Spectral gap of a quantum graph with 13 vertices and 16 wires

The wires are AB, AC, AJ, BF, BK, CD, CE, DG, DH, EF, EH, FH, FI, GI, GL, IM of length 1. The Hamiltonian is −d²/dx², with ψ continuous and outgoing slopes that add up to zero at each vertex, so λ₁ = 0. Bound the gap λ₂. How far does it fall when a wire is cut at its midpoint?

Bounds are rounded outwards (lower ones down, upper ones up). Percentages and ratios come from the printed bounds.

Cutting AJ, BK, GL or IM disconnects the graph, so rearrangement compares it only with an interval of the same length 16 (Nicaise): λ₂ ≥ π²/256 ≥ 0.0385.

From above, take ψ linear on each wire, with A = 10, B = 8, C = 3, D = −3, E = 1, F = 0, G = −10, H = −1, I = −8, J = 12, K = 10, L = −12, M = −10.

wire | ℓ | ∫ψ′² | ∫ψ | ∫ψ²
AB | 1 | 4 | 9 | 244/3
AC | 1 | 49 | 13/2 | 139/3
AJ | 1 | 4 | 11 | 364/3
BF | 1 | 64 | 4 | 64/3
BK | 1 | 4 | 9 | 244/3
CD | 1 | 36 | 0 | 3
CE | 1 | 4 | 2 | 13/3
DG | 1 | 49 | −13/2 | 139/3
DH | 1 | 4 | −2 | 13/3
EF | 1 | 1 | 1/2 | 1/3
EH | 1 | 4 | 0 | 1/3
FH | 1 | 1 | −1/2 | 1/3
FI | 1 | 64 | −4 | 64/3
GI | 1 | 4 | −9 | 244/3
GL | 1 | 4 | −11 | 364/3
IM | 1 | 4 | −9 | 244/3
all | 16 | 300 | 0 | 716

Its mean is zero, so λ₂ ≤ 300/716 = 75/179 ≤ 0.4190.

On all such functions, ∫ψ′² − 0.39∫ψ² has the diagonal (2.61, 2.61, 2.61, 2.61, 2.61, 3.48, 2.61, 2.61, 2.61, 0.87, 0.87, 0.87, 0.87) and the off-diagonals −1.065 for ℓ = 1. Of its pivots 2.61, 2.18, 2.09, 2.07, 1.92, 2.18, 2.00, −1.10, 3.50, 0.535, 0.545, 0.260, 0.146, one is negative, so these functions' gap exceeds 0.39. The rest of a general ψ vanishes at the vertices, adds its energy without a cross term, and costs at least π². By Cauchy–Schwarz, 1/λ₂ ≤ 1/0.39 + 1/π², so λ₂ ≥ 0.3751. Dividing the wires into equal elements, the same two arguments give:

length | nodes | lower | upper | width/upper | time
1 | 13 | 0.400 | 0.418 | 4.3% | 1 ms
1/2 | 29 | 0.4025 | 0.4068 | 1.1% | 2 ms
1/4 | 61 | 0.4031 | 0.4042 | 0.27% | 3 ms
1/8 | 125 | 0.40327 | 0.40354 | 0.067% | 9 ms

On a wire of length ℓ, a solution of energy k² is fixed by its end values, which allows an exact count. The number of levels below k² is Σ⌊kℓ/π⌋ plus the number of negative Gaussian pivots of the vertex matrix with diagonal Σ cot kℓ and off-diagonals −1/sin kℓ.

Here every kℓ is below π, so only the pivots count.

k | pivots, A to M | count
0.63507 | 4.07, 3.37, 3.23, 3.19, 2.95, 3.29, 3.06, −2.32, 5.02, 0.770, 0.791, 0.332, 0.00010 | 1
0.63508 | 4.07, 3.37, 3.23, 3.19, 2.95, 3.29, 3.06, −2.32, 5.02, 0.770, 0.791, 0.332, −4.2×10⁻⁵ | 2

The count alone gives 0.403313 ≤ λ₂ ≤ 0.403327, and its lower bound is 10 times the first one.

A cut only removes a constraint, so it cannot raise λ₂. The same count is repeated for each wire that lies on a loop.

cut | trial ψ at its vertices | new λ₂ ≥ | new λ₂ ≤ | change of midpoint
BF | 8, 0 | 0.17030 | 0.17031 | −58%
FI | 0, −8 | 0.17030 | 0.17031 | −58%
AC | 10, 3 | 0.19857 | 0.19858 | −51%
DG | −3, −10 | 0.19857 | 0.19858 | −51%
CD | 3, −3 | 0.27239 | 0.27240 | −32%
AB | 10, 8 | 0.27887 | 0.27888 | −31%
CE | 3, 1 | 0.37145 | 0.37146 | −7.9%
DH | −3, −1 | 0.37145 | 0.37146 | −7.9%
EH | 1, −1 | 0.39079 | 0.39081 | −3.1%
GI | −10, −8 | 0.27887 | 0.27888 | −31%
EF | 1, 0 | 0.39897 | 0.39898 | −1.1%
FH | 0, −1 | 0.39897 | 0.39898 | −1.1%

Among these, the largest fall is 58%, for BF or FI.